Which solvable potential comes closest to a cored logarithmic potential?

In the continuum in three dimensions, H = −∇² + V(r) (ħ = 1, mass ½), with V(r) = 0.5 ln(1 + r²). With n radial nodes, bound the levels (n = 0, ℓ = 3), (n = 1, ℓ = 2), (n = 2, ℓ = 1) and (n = 0, ℓ = 6) by pointwise comparison with solvable potentials. Errors, in brackets, are relative to the kinetic energy.

Bounds are rounded outwards (lower ones down, upper ones up). Errors and the gap come from the printed numbers.

Let U be V plus the centrifugal term. If U − W ≥ c everywhere, min–max puts each level above c plus W's level, and U − W ≤ c puts it below. Each c is proved in interval arithmetic, for rounded parameters. Only some of the forms tried are listed. On each side the last is the best, leaving aside any that barely improves on a simpler one. Errors are measured from the middle of the node count's interval.

For n = 0, ℓ = 3, U = 0.5 ln(1 + r²) + 12/r², and a validated node count gives 2.30039 < E < 2.30040, with a kinetic energy near 0.484.
- The Coulomb form, W = s(s − 1)/r² − b/r, has the level −b²/(2n + 2s)². With s = 4 and b = 5.61: W = 12/r² − 5.61/r and U − W ≥ 2.7397, tightest at r ≈ 5.8. Adding −(5.61/8)² ≈ −0.4918 gives E ≥ 2.247 (11%).
- The Pöschl–Teller form, W = α²s(s − 1)/sinh²(αr) − α²b(b + 1) sech²(αr), has the level −α²(b − s − 2n)² if b > s + 2n. With α = 0.13, s = 3.46 and b = 8.38: W = 0.14384604/sinh²(0.13r) − 1.32841436 sech²(0.13r) and U − W ≥ 2.70514, tightest at r ≈ 4.1 and 7.6. Adding −(0.13·4.92)² ≈ −0.40909 gives E ≥ 2.2960 (0.91%).
- From below, the search found no gain from moving s away from 4 in the Coulomb form.
- The oscillator form, W = s(s − 1)/r² + b²r², has the level b(4n + 2s + 1). With s = 4 and b = 0.108: W = 12/r² + 0.011664r² and U − W ≤ 1.3908, tightest at r ≈ 6.5. Adding 0.108·9 ≈ 0.9720 gives E ≤ 2.363 (13%).
- The trigonometric Rosen–Morse form, W = s(s − 1)α²/sin²(αr) − bα cot(αr), has the level −b²/(2n + 2s)² + α²(n + s)² inside a wall at π/α. With α = 0.12, s = 4.93 and b = 6.83: W = 0.27899856/sin²(0.12r) − 0.8196 cot(0.12r) and U − W ≤ 2.43281, tightest at r ≈ 4.2 and 7.8. Adding 0.5916² − (6.83/9.86)² ≈ −0.12984 gives E ≤ 2.3030 (0.54%).
- From above, the search found no gain from moving s away from 4 in the oscillator form.
The gap is 1.4%. This is how far the two best curves lie from U:
r | 3.1 | 4.5 | 6.2 | 8.1 | 10
probability inside r | 2% | 15% | 51% | 85% | 97%
Pöschl–Teller, below | 0.01923 | 0.00061 | 0.00205 | 0.00043 | 0.01453
trigonometric Rosen–Morse, above | 0.01432 | 0.00021 | 0.00112 | 0.00012 | 0.00778

For n = 1, ℓ = 2, U = 0.5 ln(1 + r²) + 6/r², and a validated node count gives 2.40679 < E < 2.40680, with a kinetic energy near 0.482.
- Coulomb, with s = 3 and b = 5.57: W = 6/r² − 5.57/r and U − W ≥ 2.7327, tightest at r ≈ 5.7. Adding −(5.57/8)² ≈ −0.4848 gives E ≥ 2.247 (33%).
- Pöschl–Teller, with α = 0.13, s = 2.49 and b = 8.99: W = 0.06270069/sinh²(0.13r) − 1.51779069 sech²(0.13r) and U − W ≥ 2.7342, tightest at r ≈ 2.9 and 9.2. Adding −(0.13·4.5)² ≈ −0.34223 gives E ≥ 2.391 (3.3%).
- Oscillator, with s = 3 and b = 0.0896: W = 6/r² + 0.00802816r² and U − W ≤ 1.5739, tightest at r ≈ 7.8. Adding 0.0896·11 ≈ 0.9856 gives E ≤ 2.560 (32%).
- Trigonometric Rosen–Morse, with α = 0.13, s = 3.89 and b = 5.93: W = 0.18999149/sin²(0.13r) − 0.7709 cot(0.13r) and U − W ≤ 2.37999, tightest at r ≈ 2.8 and 8.9. Adding 0.6357² − (5.93/9.78)² ≈ 0.03647 gives E ≤ 2.4165 (2.0%).

For n = 2, ℓ = 1, U = 0.5 ln(1 + r²) + 2/r², and a validated node count gives 2.5154 < E < 2.5155, with a kinetic energy near 0.479.
- Coulomb, with s = 2 and b = 5.57: W = 2/r² − 5.57/r and U − W ≥ 2.7327, tightest at r ≈ 5.7. Adding −(5.57/8)² ≈ −0.4848 gives E ≥ 2.247 (56%).
- Pöschl–Teller, with α = 0.14, s = 1.63 and b = 9.07: W = 0.02012724/sinh²(0.14r) − 1.79016404 sech²(0.14r) and U − W ≥ 2.7089, tightest at r ≈ 1.9 and 9.9. Adding −(0.14·3.44)² ≈ −0.23194 gives E ≥ 2.476 (8.2%).
- Oscillator, with s = 2 and b = 0.0757: W = 2/r² + 0.00573049r² and U − W ≤ 1.7402, tightest at r ≈ 9.3. Adding 0.0757·13 ≈ 0.9841 gives E ≤ 2.725 (44%).
- Trigonometric Rosen–Morse, with α = 0.13, s = 3.02 and b = 5.46: W = 0.10309676/sin²(0.13r) − 0.7098 cot(0.13r) and U − W ≤ 2.4147, tightest at r ≈ 2.1 and 11. Adding 0.6526² − (5.46/10.04)² ≈ 0.1301 gives E ≤ 2.545 (6.2%).

For n = 0, ℓ = 6, U = 0.5 ln(1 + r²) + 42/r², and a validated node count gives 2.82717 < E < 2.82718, with a kinetic energy near 0.495.
- Coulomb, with s = 7 and b = 9.81: W = 42/r² − 9.81/r and U − W ≥ 3.2885, tightest at r ≈ 9.9. Adding −(9.81/14)² ≈ −0.4910 gives E ≥ 2.797 (6.1%).
- Pöschl–Teller, with α = 0.074, s = 5.95 and b = 14.9: W = 0.16128189/sinh²(0.074r) − 1.29731916 sech²(0.074r) and U − W ≥ 3.26416, tightest at r ≈ 13. Adding −(0.074·8.95)² ≈ −0.43864 gives E ≥ 2.8255 (0.34%).
- Oscillator, with s = 7 and b = 0.0671: W = 42/r² + 0.00450241r² and U − W ≤ 1.8596, tightest at r ≈ 11. Adding 0.0671·15 ≈ 1.0065 gives E ≤ 2.867 (8.0%).
- Trigonometric Rosen–Morse, with α = 0.07, s = 8.48 and b = 11.8: W = 0.31080896/sin²(0.07r) − 0.826 cot(0.07r) and U − W ≤ 2.95996, tightest at r ≈ 13. Adding 0.5936² − (11.8/16.96)² ≈ −0.13171 gives E ≤ 2.8283 (0.23%).

By these comparisons, the step from (n = 0, ℓ = 3) up to (n = 1, ℓ = 2) is between 0.088 and 0.121, which proves their order.